Ising model on the hexagonal lattice of chains: how to share the energy among clusters

The infinite hexagonal lattice of chains consists of the integer points (x, y, z), with metric R² = 3x² + 3xy + 3y² + 2z². Each site has a spin σ = ±1, and H = Σ J σᵢσⱼ − Σ h σᵢ, counting each pair once, with couplings labelled by symmetry class.

class | R² | example | pairs per site
1 | 2 | (0,0,0) to (0,0,1) | 1
2 | 3 | (0,0,0) to (1,0,0) | 3
4 | 8 | (0,0,0) to (0,0,2) | 1

Bound the ground-state energy per site, E₀, for (J₁, J₂, J₄, h) = (4, 2, −1, 10), (6, 2, 1, 2) and (3, 1, 1, 4).

With spatial averages M = ⟨σ⟩ and C = ⟨σᵢσⱼ⟩, the energy per site is E = J₁C₁ + 3J₂C₂ + J₄C₄ − hM. If a cluster's energy ε averages to E over its symmetry images, then E₀ ≥ min ε. Equal shares divide each coefficient by the number of such terms in the cluster. Optimized shares, from a linear program, move weight between terms that are congruent under the lattice's symmetries. Consistent marginals also allow differences of congruent products that are not in H, which average to zero too. Every bound is checked exactly on all states. The clusters need not be nested, and a site's letter also stands for its value.

sites | cluster | terms in M, C₁, C₂, C₄ | states up to symmetry
5 | a (0,0,−1), b (−1,0,0), c (0,0,0), d (0,1,0), e (0,0,1) | 5, 2, 2, 1 | 18
9 | a (0,0,−1), b (0,−1,0), c (1,−1,0), d (−1,0,0), e (0,0,0), f (1,0,0), g (−1,1,0), k (0,1,0), l (0,0,1) | 9, 2, 12, 1 | 78
11 | a (0,0,−2), b (0,0,−1), c (0,−1,0), d (1,−1,0), e (−1,0,0), f (0,0,0), g (1,0,0), k (−1,1,0), l (0,1,0), m (0,0,1), o (0,0,2) | 11, 4, 12, 3 | 260
12 | a (0,0,−1), b (1,0,−1), c (0,1,−1), d (0,0,0), e (1,0,0), f (0,1,0), g (0,0,1), k (1,0,1), l (0,1,1), m (0,0,2), o (1,0,2), p (0,1,2) | 12, 9, 12, 6 | 430

The 5-site cluster can be checked by hand. The table below lists its states up to symmetry, with their sums of the terms in M, C₁, C₂, C₄, and their energies.
For (4, 2, −1, 10), equal shares for (M, C₁, C₂, C₄) are (−2, 2, 3, −1), which gives ε₁ ≥ −17. Adding (3/2)(a + e) − 3c, which averages to 0, gives ε₁′ ≥ −11.
For (6, 2, 1, 2), equal shares are (−2/5, 3, 3, 1), which gives ε₂ ≥ −61/5. Adding (3/10)(a + e) − (3/5)c, which averages to 0, gives ε₂′ ≥ −11.
For (3, 1, 1, 4), equal shares are (−4/5, 3/2, 3/2, 1), which gives ε₃ ≥ −37/5. Adding (3/5)(a + e) − (6/5)c, which averages to 0, gives ε₃′ ≥ −5.

abcde | sums of its terms | ε₁ | ε₁′ | 5ε₂ | 5ε₂′ | 10ε₃ | 5ε₃′
+++++ | 5, 2, 2, 1 | −1 | −1 | 55 | 55 | 30 | 15
++++− | 3, 0, 2, −1 | 1 | −2 | 19 | 16 | −4 | −8
+++−+ | 3, 2, 0, 1 | −3 | −3 | 29 | 29 | 16 | 8
+++−− | 1, 0, 0, −1 | −1 | −4 | −7 | −10 | −18 | −15
++−++ | 3, −2, −2, 1 | −17 | −11 | −61 | −55 | −74 | −25
++−+− | 1, 0, −2, −1 | −7 | −4 | −37 | −34 | −48 | −18
++−−+ | 1, −2, 0, 1 | −7 | −1 | −27 | −21 | −28 | −2
++−−− | −1, 0, 0, −1 | 3 | 6 | −3 | 0 | −2 | 5
+−+−+ | 1, 2, −2, 1 | −5 | −5 | 3 | 3 | 2 | 1
+−+−− | −1, 0, −2, −1 | −3 | −6 | −33 | −36 | −32 | −22
+−−−+ | −1, −2, 2, 1 | 3 | 9 | 7 | 13 | 18 | 21
+−−−− | −3, 0, 2, −1 | 13 | 16 | 31 | 34 | 44 | 28
−+++− | 1, −2, 2, 1 | −1 | −7 | 3 | −3 | 2 | −11
−++−− | −1, −2, 0, 1 | −3 | −9 | −23 | −29 | −12 | −18
−+−+− | −1, 2, −2, 1 | −1 | −1 | 7 | 7 | 18 | 9
−+−−− | −3, 2, 0, 1 | 9 | 9 | 41 | 41 | 64 | 32
−−+−− | −3, −2, −2, 1 | −5 | −11 | −49 | −55 | −26 | −25
−−−−− | −5, 2, 2, 1 | 19 | 19 | 75 | 75 | 110 | 55

For (4, 2, −1, 10), take σ = −1 only where 2x − 2y + 3z ≡ 0, 1 mod 6 (6-site cell). Its moments (M, C₁, C₂, C₄) are (1/3, −1/3, −1/3, 1), so E₀ ≤ −23/3. The table gives a lowest state of each cluster under equal shares, and its lower bounds. Gaps, in brackets, are relative to the ordering energy (a uniformly random configuration’s energy minus this one’s), 23/3. Consistent marginals gain nothing over optimized shares on these clusters. An entry “same” repeats the bound to its left.

sites | lowest state | equal | optimized
5 | ++−++ | −17 (122%) | −11 (43%)
9 | ++++−++++ | −115/9 (67%) | −23/3
11 | −++++−++++− | −105/11 (25%) | −23/3
12 | ++−+−+++−+−+ | −23/3 | same

So E₀ = −23/3. On 5 sites equal shares pick ++−++, which, averaged over the cluster's symmetries, gives ⟨c⟩ = −1 but ⟨a⟩ = 1, although these are congruent.

For (6, 2, 1, 2), take σ = −1 only where y + z ≡ 0 mod 2 (2-site cell). Its moments are (0, −1, −1/3, 1), so E₀ ≤ −7. Gaps, in brackets, are relative to the ordering energy, 7. Consistent marginals gain nothing over optimized shares on these clusters.

sites | lowest state | equal | optimized
5 | ++−++ | −61/5 (74%) | −11 (57%)
9 | ++−−−++−+ | −74/9 (17%) | −7
11 | +−+−−+++−−+ | −90/11 (17%) | −7
12 | ++−−−+++−−−+ | −7 | same

So E₀ = −7.

For (3, 1, 1, 4), take σ = −1 only where x − y − z ≡ 0 mod 3 (3-site cell). Its moments are (1/3, −1/3, −1/3, −1/3), so E₀ ≤ −11/3. Gaps, in brackets, are relative to the ordering energy, 11/3. Consistent marginals gain nothing over optimized shares on these clusters.

sites | lowest state | equal | optimized
5 | ++−++ | −37/5 (102%) | −5 (36%)
9 | ++++−++++ | −46/9 (39%) | −11/3
11 | +−+−−+++−−+ | −85/22 (5.4%) | −11/3
12 | ++−+−+−++++− | −11/3 | same

So E₀ = −11/3.

The linear programs for the two largest clusters took 0.1 s on 11 sites and 0.2 s on 12 sites.